Anticommutation bounds for the Kitaev model on a 16-site fragment of the honeycomb lattice

With Pauli matrices X, Y, Z on 16 sites, H is the sum of
−3XᵢXⱼ on i–j = 2–3, 4–7, 5–6, 9–10, 11–14, 15–16
−YᵢYⱼ on i–j = 3–4, 6–9, 7–10, 8–11, 13–14
−ZᵢZⱼ on i–j = 1–2, 3–6, 7–8, 10–13, 11–12, 14–15
Bound its lowest eigenvalue E₀.

Bounds are rounded outwards (lower ones down, upper ones up). Percentages come from the printed bounds.

The 17 terms alone give E₀ ≥ −6×3 − 11×1 = −29. If strings P anticommute in pairs, (Σ cP)² = Σ c². Split H into such groups, and add up their minima:
  −3X₂X₃ − Z₁Z₂ ≥ −√10
  −3X₄X₇ − Y₃Y₄ ≥ −√10
  −3X₅X₆ − Y₆Y₉ − Z₃Z₆ ≥ −√11
  −3X₉X₁₀ − Y₇Y₁₀ − Z₁₀Z₁₃ ≥ −√11
  −3X₁₁X₁₄ − Y₈Y₁₁ − Z₁₁Z₁₂ ≥ −√11
  −3X₁₅X₁₆ − Z₁₄Z₁₅ ≥ −√10
  −Y₁₃Y₁₄ ≥ −1
  −Z₇Z₈ ≥ −1
So E₀ ≥ −3×√10 − 3×√11 − 2×1 ≥ −21.437.

Halving some terms between two groups does better:
  −1.5X₂X₃ − Y₃Y₄ − 0.5Z₃Z₆ ≥ −√3.5
  −1.5X₂X₃ − Z₁Z₂ ≥ −√3.25
  −3X₄X₇ − 0.5Y₇Y₁₀ − Z₇Z₈ ≥ −√10.25
  −3X₅X₆ − Y₆Y₉ − 0.5Z₃Z₆ ≥ −√10.25
  −3X₉X₁₀ − 0.5Y₇Y₁₀ − Z₁₀Z₁₃ ≥ −√10.25
  −1.5X₁₁X₁₄ − Y₈Y₁₁ − Z₁₁Z₁₂ ≥ −√4.25
  −1.5X₁₁X₁₄ − Y₁₃Y₁₄ − 0.5Z₁₄Z₁₅ ≥ −√3.5
  −3X₁₅X₁₆ − 0.5Z₁₄Z₁₅ ≥ −√9.25
So E₀ ≥ −2×√3.5 − √3.25 − 3×√10.25 − √4.25 − √9.25 ≥ −20.253.

From above, take a stabilizer state with X₂X₃ = X₄X₇ = X₅X₆ = X₉X₁₀ = X₁₁X₁₄ = X₁₅X₁₆ = +1. The other 11 terms average 0, as each anticommutes with one of these (Y₃Y₄ with X₂X₃, Y₆Y₉ with X₅X₆, Y₇Y₁₀ with X₄X₇, Y₈Y₁₁ with X₁₁X₁₄, Y₁₃Y₁₄ with X₁₁X₁₄, Z₁Z₂ with X₂X₃, Z₃Z₆ with X₂X₃, Z₇Z₈ with X₄X₇, …). So E₀ ≤ −6×3 = −18.

A Lanczos vector on 65,536 states certifies E₀ ≤ −19.81576. Relative to that upper bound, the groups are 2.2% off and the stabilizer state 9.2%. A moment bound minimizes ⟨H⟩ requiring only ⟨O†O⟩ ≥ 0, for O in the span of 1 and:
  the 48 single Paulis (17 moments after symmetry): no gain over −29
  the 17 terms, knowing only which anticommute (Lovász): E₀ ≥ −20.193, 1.9% off
  the terms, with their true products (129 moments): E₀ ≥ −20.193, 1.9% off
  + all strings on a site or bond (161 moments, 0.1 s): E₀ ≥ −20.193, 1.9% off
  + products of touching terms (347 moments, 0.2 s): E₀ ≥ −19.840, 0.12% off
  + products of any two terms (1653 moments, 3 s): E₀ ≥ −19.81602, 0.0013% off

Uncertified means of each type of term:
term | Lovász | last relaxation | a ground state
XX | 0.896 | 0.908 | 0.908
YY | 0.395 | 0.317 | 0.317
ZZ | 0.347 | 0.313 | 0.313